Quantum Max Cut on a graph with 6 vertices and 11 edges, with weights

On 6 qubits, hᵢⱼ = (1 − SWAPᵢⱼ)/2 projects on a singlet. Bound the top eigenvalue λ of Σ w hᵢⱼ over the 11 edges:
w = 3 on 1–2, 4–5, 5–6
w = 2 on 1–3, 3–4, 4–6
w = 1 on 1–5, 2–3, 2–4, 2–6, 3–5

Bounds are rounded outwards (lower ones down, upper ones up). Percentages come from the printed bounds, and the share of λ that the matching achieves is rounded down.

Any state's score bounds λ from below. A maximum cut, {1,4,6} | {2,3,5}, misses 2–3, 3–5, 4–6, and scores 16/2 as a product state. Singlets on the matching 1–2, 3–4, 5–6 leave 1/4 on the other edges, and score 8 + 12/4 = 11.

From above, a star of d edges has Σh ≤ (d+1)/2, so the positive parts of 2⟨h⟩ − 1 form a fractional matching. Its dual, yᵢ + yⱼ ≥ w with y = 3 on {5}, 2 on {1,4} and 1 on {2} (0 elsewhere), gives λ ≤ (20 + 8)/2 = 14.

Squares of Hermitian operators are nonnegative, and expand by h² = h and {hᵢⱼ, hᵢₖ} = (hᵢⱼ + hᵢₖ − hⱼₖ)/2.
  (4 − 3h₁₂ − 2h₁₃ − h₁₅)² = 16 − 10.5h₁₂ − 8h₁₃ − 4.5h₁₅ − 3h₂₃ − 1.5h₂₅ − h₃₅, weight 71
  (3 − 2h₁₂ − (h₂₄ + h₂₆))² = 9 − 6h₁₂ − 3.5(h₂₄ + h₂₆) − (h₁₄ + h₁₆) − 0.5h₄₆, weight 24
  (5 − 2h₂₄ − 4h₃₄ − h₄₅)² = 25 − 11h₂₄ − 18h₃₄ − 6h₄₅ − 4h₂₃ − h₂₅ − 2h₃₅, weight 21
  (6 − 3h₂₆ − 5h₅₆)² = 36 − 19.5h₂₆ − 27.5h₅₆ − 7.5h₂₅, weight 12
  (3 − 2(h₁₂ + h₁₃ + h₂₃))² = 9 − 6(h₁₂ + h₁₃ + h₂₃), weight 11
  (3 − 2(h₃₄ + h₃₅ + h₄₅))² = 9 − 6(h₃₄ + h₃₅ + h₄₅), weight 34
  (3 − 2(h₄₅ + h₄₆ + h₅₆))² = 9 − 6(h₄₅ + h₄₆ + h₅₆), weight 104
The weighted sum is ≥ 0, with constant 71×16 + 24×9 + 21×25 + 12×36 + 11×9 + 34×9 + 104×9 = 3650. Dropping non-edges, each coefficient of −h should reach 318w:
  1–2: 71×10.5 + 24×6 + 11×6 = 955.5
  1–3: 71×8 + 11×6 = 634, short by 2
  1–5: 71×4.5 = 319.5
  2–3: 71×3 + 21×4 + 11×6 = 363
  2–4: 24×3.5 + 21×11 = 315, short by 3
  2–6: 24×3.5 + 12×19.5 = 318
  3–4: 21×18 + 34×6 = 582, short by 54
  3–5: 71×1 + 21×2 + 34×6 = 317, short by 1
  4–5: 21×6 + 34×6 + 104×6 = 954
  4–6: 24×0.5 + 104×6 = 636
  5–6: 12×27.5 + 104×6 = 954
Since h ≤ 1, λ ≤ (3650 + 60)/318 < 11.6667.

Diagonalization certifies 11.44036 ≤ λ ≤ 11.44037. Measured from the lower end, the stars are 22% off and these squares 2.0%. At level k of a hierarchy, a semidefinite program finds the best sum of squares of degree-k polynomials in Paulis or swaps:
  Pauli level 1 (15 moments): λ ≤ 14.0489, 23% off
  swap level 1 (60 moments): λ ≤ 11.4430, 0.023% off
  Pauli level 2 (60 moments): λ ≤ 11.44037, <0.001% off
  swap level 2 (75 moments, 0.2 s): λ ≤ 11.44037, <0.001% off

Total spin 3 scores 0. For each lower total spin S, the top eigenvalue, and its bound from swap level 1 with ⟨hS²⟩ = S(S+1)⟨h⟩ imposed:
  S = 2, irrep [5,1], dimension 6 − 1 = 5: 5.868; bound 5.869
  S = 1, irrep [4,2], dimension 15 − 6 = 9: 9.918; bound 9.962
  S = 0, irrep [3,3], dimension 20 − 15 = 5: x/2 ≈ 11.440, where x⁴ − 64x³ + 1472x² − 14240x + 47744 = 0; bound 11.441
Only S = 0 has a bound reaching λ.

By the printed squares alone, the matching achieves 11/11.6667 ≥ 94.2% of λ.